Driven two-photon Jaynes–Cummings model: which of two sectors lies lower

A doublet (σz = ±1, σ₊ = σ₋† = |↑⟩⟨↓|) couples to an untruncated oscillator a. In units of a's quantum,
H = a†a + σz + 0.25(a²σ₊ + a†²σ₋) + (σ₊ + σ₋).
E₁ is the lowest energy among the states that H connects to |0,↓⟩ (no quanta), and E₂ the same for |1,↓⟩. Enclose E₂ − E₁.

Bounds are rounded outwards (lower ones down, upper ones up), and pivots are rounded down. Gaps come from the printed numbers.

First sector. a²σ₊ annihilates |0,↓⟩, and σ₊ and a†²σ₋ alternately generate |0,↓⟩, |0,↑⟩, |2,↓⟩, |2,↑⟩, |4,↓⟩, …. In this chain d(n) = ⟨n|H|n⟩ and β(n) = ⟨n−1|H|n⟩², counting sites from 0.
|2j,↓⟩: d(2j) = 2j − 1, β(2j) = 0.0625(2j)(2j−1).
|2j,↑⟩: d(2j+1) = 2j + 1, β(2j+1) = 1.
Thus d = −1, 1, 1, 3, 3, 5, 5, 7, … and β = 0, 1, 0.125, 1, 0.75, 1, 1.875, 1, ….

Second sector. a²σ₊ annihilates |1,↓⟩, and σ₊ and a†²σ₋ alternately generate |1,↓⟩, |1,↑⟩, |3,↓⟩, |3,↑⟩, |5,↓⟩, ….
|2j+1,↓⟩: d(2j) = (2j+1) − 1 = 2j, β(2j) = 0.0625(2j+1)(2j).
|2j+1,↑⟩: d(2j+1) = (2j+1) + 1 = 2j + 2, β(2j+1) = 1.
Thus d = 0, 2, 2, 4, 4, 6, 6, 8, … and β = 0, 1, 0.375, 1, 1.25, 1, 2.625, 1, ….

In the first sector, ψ = (50, −21, 3, −1) has Σψ² = 2951 and Σdψ² = −2500 + 441 + 9 + 3 = −2047, and the links subtract 2(1050√1 + 63√0.125 + 3√1) ≥ 2150.5, so ⟨H⟩ ≤ (−2047 − 2150.5)/2951 ≤ −1.422. For any weight q > 0, a link can lower the energy by at most qψ(n)² + (β/q)ψ(n−1)², by a completed square. So H ≥ diag R, with R(n) = d(n) − q(n) − β(n+1)/q(n+1) and q(0) = 0. In the second sector, q(2j) = 0.625(2j+1) and q(2j+1) = 4 give, for n ≥ 1,
R(2j) = 2j − 0.625(2j+1) − 0.25 = 0.75j − 0.875,
R(2j+1) = 2j + 2 − 4 − 0.1(2j+2) = 1.8j − 2.2.
Beyond site 3, R(n) ≥ R(4) = 0.625 ≥ x = −0.442, so there the pivots of H − x, eliminated inwards by p(n) = d(n) − x − β(n+1)/p(n+1), are at least q(n). From q(4) = 3.125, rounding down:
p(3): 4.442 − 1.25/3.125 → 4.042
p(2): 2.442 − 1/4.042 → 2.194
p(1): 2.442 − 0.375/2.194 → 2.271
p(0): 0.442 − 1/2.271 → 0.001
All are positive, so E₂ ≥ −0.442 > −1.422 ≥ E₁.

Conversely, for E₂, ψ = (50, −22, 6, −1) has Σψ² = 3021 and Σdψ² = 968 + 72 + 4 = 1044, and the links subtract 2(1100√1 + 132√0.375 + 6√1) ≥ 2373.6, so ⟨H⟩ ≤ (1044 − 2373.6)/3021 ≤ −0.44. For E₁, q(2j) = 0.625(2j) and q(2j+1) = 4 give
R(2j) = 2j − 1 − 0.625(2j) − 0.25 = 0.75j − 1.25,
R(2j+1) = 2j + 1 − 4 − 0.1(2j+1) = 1.8j − 3.1.
Beyond site 3, R(n) ≥ R(4) = 0.25 ≥ x = −1.424, and from q(4) = 2.5:
p(3): 4.424 − 0.75/2.5 → 4.124
p(2): 2.424 − 1/4.124 → 2.181
p(1): 2.424 − 0.125/2.181 → 2.366
p(0): 0.424 − 1/2.366 → 0.001
Hence 0.98 ≤ E₂ − E₁ ≤ −0.44 + 1.424 = 0.984.

With more digits, and the two gaps' sum relative to the splitting of about 0.982:
last site kept | E₁ | E₂ | both gaps/splitting | decided | time
1 | [−1.430, −1.414] | [−0.446, −0.414] | 0.049 | yes | 5 ms
2 | [−1.42279, −1.42189] | [−0.4407, −0.4378] | 0.0039 | yes | 6 ms
3 | [−1.422758, −1.422692] | [−0.44061, −0.44032] | 3.6e-4 | yes | 6 ms
4 | [−1.4227302, −1.4227279] | [−0.440528, −0.440515] | 1.6e-5 | yes | 6 ms
So 0.982199 ≤ E₂ − E₁ ≤ 0.982216 from the last row, against 1 without the coupling. The last row's upper states have ⟨a†a⟩ ≈ 0.00836 and ⟨σz⟩ ≈ −0.698, against ⟨a†a⟩ ≈ 1.03 and ⟨σz⟩ ≈ −0.678 (uncertified).

With the couplings scaled by λ:
λ | E₂ − E₁
0.25 | [0.999, 1.000]
0.5 | [0.998, 0.999]
0.75 | [0.993, 0.994]
1 | [0.982, 0.983]
1.25 | [0.965, 0.966]
1.5 | [0.941, 0.942]
2 | [0.875, 0.876]